Error bounds on the C1–C2 π bond order in phenothiazine

Phenothiazine, C₁₂H₉NS, has the SMILES c1ccc2c(c1)Nc1ccccc1S2, whose order numbers its heavy atoms. It is held planar, with these (y, z) in Å and their images under y → −y: C1 (3.67, −0.70), C2 (3.80, 0.69), C3 (2.65, 1.48), C4 (1.37, 0.91), C5 (1.25, −0.49), C6 (2.40, −1.28), N7 (0, −1.11), S14 (0, 1.99). Hydrogens lie on the outer bisectors, with C–H = 1.09 Å and N–H = 1.01 Å. Ĥ is the Coulomb Hamiltonian of 14 of its 16 valence π electrons (90 electrons in all are frozen) in 10 orbitals: π₂² π₃² π₄² π₅² π₆² π₇² π₈² of Hartree–Fock (RHF) in 6-31G, and the lowest 3 of the 6 virtual π combinations closest to the STO-3G space. Its rounded integrals define a finite-basis problem, not the continuum one. Energies are in mEh, with totals counted from E(RHF) = −911.394 Eh. The Fock levels are π₂ −517 (10% each on C13 and C4), π₃ −477 (32% on N7), π₄ −431 (32% on S14), π₅ −354 (16% each on C13 and C4), π₆ −350 (17% each on C11 and C2), π₇ −309 (15% each on C6 and C9), π₈ −249 (24% on S14), π₉ 200, π₁₀ 218 (17% each on C12 and C3) and π₁₁ 227 (14% each on C12 and C3). Percentages are uncertified weights of orbitals on atoms and, below, of vectors in excitations i → a of the RHF determinant (only the largest are listed).

ψ is the lowest of 2500 ¹A₁ states (in C₂v), and A is the C1–C2 π bond order, ½(u†v + v†u) summed over spin, for their atomic p_x orbitals u and v, averaged over its C₂v images. Operators are projected on these states. Atomic orbitals are the valence STO-3G functions, projected on all valence π orbitals, inactive ones included, and Löwdin-orthogonalized. Enclose ⟨A⟩ in ψ from the means E, a and standard deviations σ, Δ of Ĥ, A in trial states φ: configuration interaction truncated by excitation rank. A sharp floor under the second level may be used. Bounds are rounded outwards. Widths are taken from the printed bounds; other table entries, intermediate steps and diagnostics use unrounded values.

As an exception, ratios quoted in the text come from the printed numbers. Bounds on sin θ and the margin after ± are rounded up, and the worst-case cos θ down.

The one-electron matrix of A has the rounded eigenvalues −0.149, −0.066, 0 (×6), 0.234, 0.25, and the frozen electrons add 0.021. Filling the unrounded ones from either end with 7 pairs gives A₋ = −0.41 ≤ A ≤ A₊ = 0.99. Shell by shell, RHF gives 0.0209 (frozen electrons) + 2×0.0696 (π₂) + 2×0.0325 (π₃) + 2×0.1087 (π₄) + 2×0.0366 (π₅) + 2×0.0620 (π₆) − 2×0.0442 (π₇) + 2×0.0558 (π₈) ≈ 0.663. The determinant's Δ² = 2×0.0574² (π₆ → π₁₀) + 2×0.0568² (π₄ → π₁₁) + 2×0.0547² (π₂ → π₁₀) + 2×0.0508² (π₅ → π₁₀) + 2×0.0485² (π₆ → π₉) + 2×0.0477² (π₈ → π₁₁) + … ≈ 0.207², and its σ² = 195² is 8.1% π₅ π₇ → π₁₀ π₁₁, 7.5% π₅ π₆ → π₉ π₁₀ and 5.6% π₅ π₈ → π₉ π₁₁. The second ¹A₁ level (64% π₈ → π₁₁), rounded down, is β = 251. A verified Cholesky factorization of Ĥ − β plus a rank-one term proves that only ψ lies below it (this step needs the whole matrix, and is not timed below).

Write ψ = φ cos θ + χ sin θ, with χ ⊥ φ. Any admixture of levels above β adds to the spread of φ's energy, so (Temple, Eckart) tan θ ≤ σ/(β − E), which for CISD is 53.89/(251 + 44.7): at worst, sin θ = 0.180 and cos θ = 0.9836. If B ⪰ 0 has mean b in φ, Cauchy–Schwarz gives ⟨B⟩ ≥ ⟨ψ|B|φ⟩²/b ≥ (b cos θ − Δ sin θ)²/b for a positive bracket (Weinhold). Here a = 0.660 and Δ = 0.2143. For B = A + 0.41 the bracket is 1.070×0.9836 − 0.2143×0.180 = 1.014, so ⟨A⟩ ≥ −0.41 + 1.014²/1.070 ≈ 0.55. For B = 0.99 − A the bracket is 0.330×0.9836 − 0.2143×0.180 = 0.286, so ⟨A⟩ ≤ 0.99 − 0.286²/0.330 ≈ 0.75. Without Δ, the bound a ± (A₊ − A₋) sin θ = 0.660 ± 0.252 is 2.5 times as wide.

The same steps for each trial state, with the milliseconds taken to find it, give:
φ | dimension | ms | E | σ | a | Δ | sin θ ≤ | lower | upper
RHF | 1 | <0.1 | 0.0 | 195 | 0.663 | 0.207 | 0.614 | 0.07 | 0.94
CISD | 132 | 1 | −44.7 | 53.9 | 0.660 | 0.214 | 0.180 | 0.55 | 0.75
CISDT | 596 | 19 | −45.1 | 47.6 | 0.660 | 0.215 | 0.159 | 0.56 | 0.74
CISDTQ | 1514 | 290 | −46.6 | 7.43 | 0.660 | 0.215 | 0.0250 | 0.648 | 0.671
CISDTQ5 | 2246 | 950 | −46.6 | 4.65 | 0.660 | 0.215 | 0.0157 | 0.653 | 0.667

Every interval contains the RHF value, 0.6628, so the direction of the correlation shift is not decided. The width at CISDTQ5 is 5.1 times 0.00276, the distance from RHF's 0.66277 to the uncertified true 0.66001.

Diagonalization (uncertified) gives E₀ = −46.63 and ⟨A⟩ = 0.6600, and locates the slack. For some of the trial states, the table compares the bound on sin θ that an exact E₀ would allow with the true value, and then shows what the error χ is made of and how much it changes ⟨A⟩:
φ | E − E₀ | Eckart's √((E − E₀)/(β − E₀)) | true sin θ | χ | unsigned cosine of χ and (A − a)φ | linear term, sin 2θ ⟨χ, Aφ⟩ | ⟨A⟩ − a
CISD | 2.0 | 0.081 | 0.038 | 67% quadruples | 0.00056 | 9.2×10⁻⁶ | −0.00020
CISDT | 1.5 | 0.071 | 0.033 | 93% quadruples | 0.0070 | −9.8×10⁻⁵ | −0.00024
CISDTQ | 0.025 | 0.0092 | 0.0034 | 65% 5-fold excitations | 0.0014 | 2.1×10⁻⁶ | −5.4×10⁻⁷
CISDTQ5 | 0.0091 | 0.0056 | 0.0020 | 98% 6-fold excitations | 0.0031 | −2.6×10⁻⁶ | −3.7×10⁻⁶

At CISDT, the bound on sin θ is 4.8 times the truth: it allows for an error only 298 above E₀, while the root-mean-square excitation is 1460. For CISDT, (A − a)φ is 91% singles and χ mainly quadruples, and taking the two as parallel overstates the linear term 140-fold.

With CISDTQ5's sin θ ≤ 0.0157, the same quantity at some other places (* averaged over equivalent places) is bounded too:
place | range | RHF | a | Δ | lower | upper
C2–C3* | [−0.47, 0.98] | 0.662 | 0.655 | 0.219 | 0.647 | 0.662
C3–C4* | [−0.62, 0.92] | 0.658 | 0.639 | 0.224 | 0.631 | 0.647
C4–C5* | [−0.27, 0.94] | 0.609 | 0.604 | 0.202 | 0.597 | 0.611
C5–C6* | [−0.33, 0.89] | 0.635 | 0.628 | 0.193 | 0.621 | 0.635
C5–N7* | [0.165, 0.611] | 0.3302 | 0.3318 | 0.0400 | 0.3305 | 0.3332
C9–C10* | [−0.61, 0.94] | 0.666 | 0.647 | 0.222 | 0.639 | 0.655
C13–S14* | [−0.43, 0.65] | 0.213 | 0.213 | 0.215 | 0.205 | 0.220

This proves the order C13–S14 < C5–N7 < C4–C5 < {C5–C6, C3–C4, C9–C10, C2–C3, C1–C2}.